A correlation in the repulsive lattice gas on a three-dimensional net with coordination 6

The infinite net has sites A, B and C in each cell (x,y,z). The bonds are A–A(0,0,1), A–B, A–B(0,0,−1), A–C, A–C(0,0,−1), B–B(0,0,1), B–C(1,0,0), B–C(1,−1,0), C–C(0,0,1) and their translates, where a bare letter means cell 0. Each site holds n = 0 or 1 particles. The Boltzmann weight has a factor (2/3)^(nᵢnⱼ) for each bond and 2^nᵢ for each site. Bound ⟨nᵢnⱼ⟩ on sites A and C(0,0,−1), averaged over the lattice's symmetries, in any periodic Gibbs state.

Bounds are rounded outwards (lower ones down, upper ones up), and the gaps between them come from the printed numbers.

Averaging over lattice symmetries keeps a state Gibbs. In a Gibbs state any finite set of free sites has Boltzmann probabilities given its boundary (the Dobrushin–Lanford–Ruelle equations), but the boundary's distribution is unknown. So any quantity's average lies between its least and greatest conditional mean, and terms that average to zero by symmetry may be added to it first. The tables give these conditional means, with one boundary state for each distinct row of means, and in each ⟨X⟩ is the wanted average.

Let site 0 = A be free, with the boundary 1 = A(0,0,1), 2 = A(0,0,−1), 3 = B, 4 = B(0,0,−1), 5 = C, 6 = C(0,0,−1). Take X = (n₀n₃ + n₀n₄ + n₀n₅ + n₀n₆)/4 and Y = (n₁n₃ + n₁n₅ + n₂n₄ + n₂n₆)/4. By symmetry ⟨X⟩ = ⟨Y⟩.
boundary | odds 0:1 | X | Y | X − (X − Y) | X − (2/17)(X − Y)
000000 | 1:2 | 0 | 0 | 0 | 0
000001 | 3:4 | 1/7 | 0 | 0 | 0.126
000011 | 9:8 | 4/17 | 0 | 0 | 0.208
000111 | 27:16 | 12/43 | 0 | 0 | 0.246
001111 | 81:32 | 32/113 | 0 | 0 | 480/1921
010001 | 9:8 | 2/17 | 1/4 | 0.250 | 0.133
010010 | 9:8 | 2/17 | 0 | 0 | 0.104
010011 | 27:16 | 8/43 | 1/4 | 0.250 | 0.194
010101 | 27:16 | 8/43 | 1/2 | 0.500 | 0.223
010111 | 81:32 | 24/113 | 1/2 | 0.500 | 0.246
011010 | 27:16 | 8/43 | 0 | 0 | 0.164
011011 | 81:32 | 24/113 | 1/4 | 0.250 | 0.217
011111 | 243:64 | 64/307 | 1/2 | 0.500 | 0.243
110001 | 27:16 | 4/43 | 1/4 | 0.250 | 0.111
110011 | 81:32 | 16/113 | 1/2 | 0.500 | 0.184
110111 | 243:64 | 48/307 | 3/4 | 0.750 | 0.226
111111 | 729:128 | 128/857 | 1 | 1.000 | 0.249
X − (X − Y) is least at 000000, 000001 and five other rows, so ⟨X⟩ ≥ 0. X − (2/17)(X − Y) is greatest at 001111, so ⟨X⟩ ≤ 480/1921.

Using every such identity gives a linear program for the boundary states' probabilities. Each row below adds one set of free sites, which replaces any that it contains. Gaps are relative to |⟨nᵢnⱼ⟩|, which is 0.158 at the last row's midpoint.
region added | unknowns | ⟨nᵢnⱼ⟩ ≥ | ⟨nᵢnⱼ⟩ ≤ | gap | time
each single site | 54 | 0.129 | 0.181 | 33% | 0.02 s
B(0,0,−1), A | 192 | 0.150 | 0.168 | 11% | 0.03 s
A, A(0,0,1) | 276 | 0.152 | 0.165 | 8.2% | 0.07 s
B, B(0,0,1) | 452 | 0.1533 | 0.1631 | 6.2% | 0.2 s
A, B, A(0,0,1) | 392 | 0.1535 | 0.1628 | 5.9% | 0.1 s
B(0,0,−1), A, B | 552 | 0.1536 | 0.1622 | 5.4% | 0.3 s
A, B, C, A(0,0,1) | 540 | 0.1551 | 0.1617 | 4.2% | 0.2 s
A, B, A(0,0,1), B(0,0,1), A(0,0,2) | 1,516 | 0.1565 | 0.1603 | 2.4% | 4 s

In row 5, the range is [0.0486, 0.2900] from one region and its own symmetries alone, [0.1431, 0.1872] with identities between single sites and [0.1524, 0.1642] with those between pairs. With the weight (2/3)^(nᵢnⱼ) changed to w^(nᵢnⱼ), row 5 gives [0.0423, 0.0594] at w = 1/3, [0.0849, 0.0998] at w = 1/2, [0.2398, 0.2438] at w = 4/5 and [0.3056, 0.3072] at w = 7/8.